Certifying the spin gap of a C₁₂H₁₂ hydrocarbon with one hexagon in the Pariser–Parr–Pople model

The molecule is C₁₂H₁₂, with the SMILES C=CC1=C(C=C)C(=C)C=CC1=C. Its 12 carbons, numbered in that order, have one π orbital each, and the 12 bonds are 1–2–3–4–5–6, 7–8, 9–10–11–12, 3–11, 4–7 and 7–9. The Hamiltonian is H = −t Σ hᵢⱼ + U Σ nᵢ↑nᵢ↓ + Σ Vᵢⱼ(nᵢ − 1)(nⱼ − 1), where hᵢⱼ = Σσ (c†ᵢσ cⱼσ + h.c.) hops along a bond. Here t = 2.4 eV and U = 8 eV. The geometry is idealized as flat, with bonds of 1.4 Å, regular rings, radial bonds from the rings and 120° angles in the chains; 1–2–3–4 and 3–4–5–6 are trans. The last sum has each pair of atoms once. At r Å apart, Vᵢⱼ is the screened form U/(2√(1 + 0.6117r²)) rounded to 0.01 eV, which at the shortest distances gives 2.70 eV at 1.40 Å, 1.87 eV at 2.42 Å and 1.66 eV at 2.80 Å.

For 12 π electrons in this finite lattice model, E(S) is the lowest energy with total spin S. Which spin lies lowest, and by how much?

Bounds are rounded outwards (lower ones down, upper ones up). Gaps and percentages come from the rounded numbers.

The Hückel levels are ±5.654, ±3.883, ±3.545, ±2.629, ±1.483 and ±0.630 eV, so 12 free electrons close a shell below a gap of 1.260 eV. Atom by atom, the frontier orbitals are (0.31, 0.08, −0.29, −0.29, 0.08, 0.31, 0.13, 0.51, −0.18, −0.18, 0.13, 0.51) at −0.630 eV and (0.31, −0.08, −0.29, 0.29, 0.08, −0.31, 0.13, −0.51, 0.18, −0.18, −0.13, 0.51) at 0.630 eV. Atoms 1, 3, 5, 7, 10 and 12 form one sublattice, against six in the other, so Ovchinnikov's rule suggests S = 0. The table has the first four of the seven possible spins.

S | multiplets | free electrons | E(S) ≤ (Lanczos vector)
0 | 226,512 | −35.65 | −22.509
1 | 382,239 | −34.39 | −21.796
2 | 196,625 | −31.42 | −19.886
3 | 44,044 | −26.16 | −16.524

The trial states suggest Δ = E(1) − E(0) ≈ 0.713 eV, but a positive lower bound on Δ needs a lower bound on E(1) above −22.509 eV. We minimize ⟨H⟩ over moments for which ⟨A†B⟩ is a positive semidefinite matrix, and verify the dual solution in interval arithmetic. The sector enters as ⟨A†Z⟩ = 0 for Z = Σnᵢ − 12 and the total Sᶻ − S and S⁺, which annihilate a multiplet's top state. Moments are averaged over particle–hole conjugation and the symmetry (1↔6, 2↔5, 3↔4, 7↔11, 8↔12, 9↔10). Rung 0 draws A and B from 1, cᵢσ, nᵢ, nᵢ↑nᵢ↓, cᵢ↑cᵢ↓ and the spins Sᵢ, and each later rung adds a family, all together with adjoints, spin-rotated images and i ↔ j.

rung | added | moments | seconds | E(0) ≥ | E(1) ≥ | Δ ≥ | Δ ≤
0 | – | 171 and 294 | 0.4 | −35.648 | −34.389 | −11.880 | 13.852
1 | nᵢ↓cᵢ↑ on the 12 atoms | 222 and 396 | 0.5 | −25.136 | −24.383 | −1.874 | 3.340
2 | c†ᵢσ cⱼσ′ and cᵢσ cⱼσ′ on the 12 bonds | 474 and 980 | 3.4 | −24.162 | −23.300 | −0.791 | 2.366
3 | Sᶻᵢcⱼ↑ + S⁻ᵢcⱼ↓ on the 12 bonds | 649 and 1325 | 5.5 | −23.297 | −22.618 | −0.109 | 1.501
4 | nᵢcⱼ↑ on the 12 bonds | 924 and 1878 | 12 | −23.155 | −22.480 | 0.029 | 1.359
5 | c†ⱼ↓cᵢ↑cᵢ↓ on the 12 bonds | 1299 and 2631 | 25 | −23.046 | −22.367 | 0.142 | 1.250

Rung 4 is the first to prove Δ > 0, and the last bracket is 155% as wide as the expected gap. For the other spins, rung 1 without the condition on S⁺ gives E(S) ≥ −22.258 eV for all S ≥ 2. So the ground state is a singlet, as the sublattice count suggested, and these bounds put every other spin at least 0.142 eV higher. The differences of each rung's two lower bounds, 0.753, 0.862, 0.679, 0.675 and 0.679 eV from rung 1 on, are only estimates. At rung 4, a rotation-invariant mixture with only ⟨S²⟩ ≥ 2 has 924 moments and gives E(1) ≥ −23.163 eV, a loss of 0.683 eV. Keeping Sᶻ = 1 but dropping the condition on S⁺ gives −22.482 eV, a loss of 0.002 eV.

Some uncertified moments at rung 5, beside the symmetry-averaged trial states', are:

moment | S = 0, optimum | S = 0, trial | S = 1, optimum | S = 1, trial
⟨Sᶻ₁⟩ | 0.000 | 0.000 | 0.108 | 0.089
⟨Sᶻ₂⟩ | 0.000 | 0.000 | −0.015 | −0.028
⟨Sᶻ₃⟩ | 0.000 | 0.000 | 0.077 | 0.081
⟨Sᶻ₇⟩ | 0.000 | 0.000 | −0.015 | −0.025
⟨Sᶻ₈⟩ | 0.000 | 0.000 | 0.294 | 0.344
⟨Sᶻ₉⟩ | 0.000 | 0.000 | 0.052 | 0.040
⟨h₁₂⟩ | 1.546 | 1.594 | 1.464 | 1.550
⟨h₂₃⟩ | 0.850 | 0.789 | 0.918 | 0.838
⟨h₃₄⟩ | 1.173 | 1.237 | 0.962 | 0.954
⟨h₃,₁₁⟩ | 0.872 | 0.820 | 0.979 | 1.032
⟨h₇₈⟩ | 1.284 | 1.352 | 1.047 | 0.994
⟨h₇₉⟩ | 0.916 | 0.852 | 1.028 | 1.011
⟨h₉,₁₀⟩ | 1.411 | 1.467 | 1.254 | 1.310
electrons per orbital at −1.483 | 1.806 | 1.826 | 1.700 | 1.782
electrons per orbital at −0.630 | 1.569 | 1.641 | 1.125 | 1.066
electrons per orbital at 0.630 | 0.431 | 0.359 | 0.874 | 0.934
electrons per orbital at 1.483 | 0.194 | 0.174 | 0.300 | 0.218

For the plain Hubbard model on the same graph, in units of t, the first rungs give these lower bounds on Δ.

model | E(0) ≤ | E(1) ≤ | difference | rung 1 | rung 2 | rung 3 | rung 4
Hubbard, U = 1t | −12.121 | −11.734 | 0.387 | 0.187 | 0.193 | 0.295 | 0.317
Hubbard, U = 2t | −9.908 | −9.601 | 0.307 | −0.219 | −0.184 | 0.086 | 0.117
Hubbard, U = 4t | −6.817 | −6.588 | 0.229 | −0.760 | −0.667 | −0.166 | −0.135